Three-photon Rabi model with a Kerr term: bounds on ⟨a†a⟩

A doublet (σz = ±1, σ₊ = σ₋† = |↑⟩⟨↓|) couples to an untruncated oscillator a. In units of a's quantum,
H = a†a + 2.5σz + 0.25a†²a² + 0.3(a³ + a†³)(σ₊ + σ₋).
Enclose ⟨a†a⟩ in the lowest of the states that H connects to |0,↓⟩ (no quanta).

Bounds are rounded outwards (lower ones down, upper ones up), and pivots are rounded down. Widths come from the printed numbers.

a³σ₊ annihilates |0,↓⟩, and a†³σ₊ and a†³σ₋ alternately generate |0,↓⟩, |3,↑⟩, |6,↓⟩, |9,↑⟩, |12,↓⟩, …. In this chain d(n) = ⟨n|H|n⟩ and β(n) = ⟨n−1|H|n⟩², counting sites from 0.
|6j,↓⟩: d(2j) = 6j − 2.5 + 0.25(6j)(6j−1) = 9j² + 4.5j − 2.5, β(2j) = 0.09(6j)(6j−1)(6j−2).
|6j+3,↑⟩: d(2j+1) = (6j+3) + 2.5 + 0.25(6j+3)(6j+2) = 9j² + 13.5j + 7, β(2j+1) = 0.09(6j+3)(6j+2)(6j+1).
Thus d = −2.5, 7, 11, 29.5, 42.5, 70, 92, 128.5, … and β = 0, 0.54, 10.8, 45.36, 118.8, 245.7, 440.64, 718.2, ….

The lowest state is a trial state for H + εa†a, whose lowest level therefore obeys E(ε) ≤ E(0) + ε⟨a†a⟩. So E(0) is needed from above, and E(±ε) from below. The state ψ = (200, −17, 5, −1) has Σψ² = 40315 and Σdψ² = −100000 + 2023 + 275 + 29.5 = −97672.5, and the links subtract 2(3400√0.54 + 85√10.8 + 5√45.36) ≥ 5622.9, so ⟨H⟩ ≤ (−97672.5 − 5622.9)/40315 ≤ −2.5622. Its own value of a†a, (867 + 150 + 9)/40315 ≈ 0.0254, is no bound.

For ε = 0.05, d(2j) = 9j² + 4.8j − 2.5 and d(2j+1) = 9j² + 13.8j + 7.15. For any weight q > 0, a link can lower the energy by at most qψ(n)² + (β/q)ψ(n−1)², by a completed square. So H ≥ diag R, with R(n) = d(n) − q(n) − β(n+1)/q(n+1) and q(0) = 0. The weights q(2j) = 0.25(6j)(6j−1) and q(2j+1) = 0.25(6j+3)(6j+2) give
R(2j) = 9j² + 4.8j − 2.5 − 0.25(6j)(6j−1) − 0.36(6j+1) = 4.14j − 2.86,
R(2j+1) = 9j² + 13.8j + 7.15 − 0.25(6j+3)(6j+2) − 0.36(6j+4) = 4.14j + 4.21.
Beyond site 3, R(n) ≥ R(4) = 5.42 ≥ x = −2.5613, so there the pivots of H − x, eliminated inwards by p(n) = d(n) − x − β(n+1)/p(n+1), are at least q(n). From q(4) = 33, rounding down:
p(3): 32.5113 − 118.8/33 → 28.9113
p(2): 13.8613 − 45.36/28.9113 → 12.2923
p(1): 9.7113 − 10.8/12.2923 → 8.8327
p(0): 0.0613 − 0.54/8.8327 → 0.0001
All are positive, so E(0.05) ≥ −2.5613.

For ε = −0.05, d(2j) = 9j² + 4.2j − 2.5 and d(2j+1) = 9j² + 13.2j + 6.85. The same q gives R(2j) = 3.54j − 2.86 and R(2j+1) = 3.54j + 3.91. Beyond site 3, R(n) ≥ R(4) = 4.22 ≥ x = −2.5638, and from q(4) = 33:
p(3): 31.6138 − 118.8/33 → 28.0138
p(2): 13.2638 − 45.36/28.0138 → 11.6445
p(1): 9.4138 − 10.8/11.6445 → 8.4863
p(0): 0.0638 − 0.54/8.4863 → 0.0001
So E(−0.05) ≥ −2.5638.

Hence ⟨a†a⟩ ≥ (−2.5613 + 2.5622)/0.05 = 0.018 and ⟨a†a⟩ ≤ (−2.5622 + 2.5638)/0.05 = 0.032. With more digits in the energies, and ⟨a†a⟩ ≈ 0.0249 as the scale:
last site kept | ε | lower | upper | width/⟨a†a⟩
1 | ±0.1 | −0.08 | 0.13 | 8.4
1 | ±0.01 | −0.98 | 1.02 | 80
1 | ±0.001 | −10.0 | 10.0 | 803
3 | ±0.1 | 0.0228 | 0.0272 | 0.18
3 | ±0.01 | 0.015 | 0.035 | 0.80
3 | ±0.001 | −0.07 | 0.12 | 7.6
8 | ±0.1 | 0.0237 | 0.0262 | 0.10
8 | ±0.01 | 0.02479 | 0.02503 | 0.0096
8 | ±0.001 | 0.024897 | 0.024922 | 0.0010

The curvature −E″(0) ≈ 0.024 adds about 0.024|ε| to the width at small ε, while errors in the energies are divided by |ε|. From the row with last site 8 and ε = ±0.001, 0.024897 ≤ ⟨a†a⟩ ≤ 0.024922.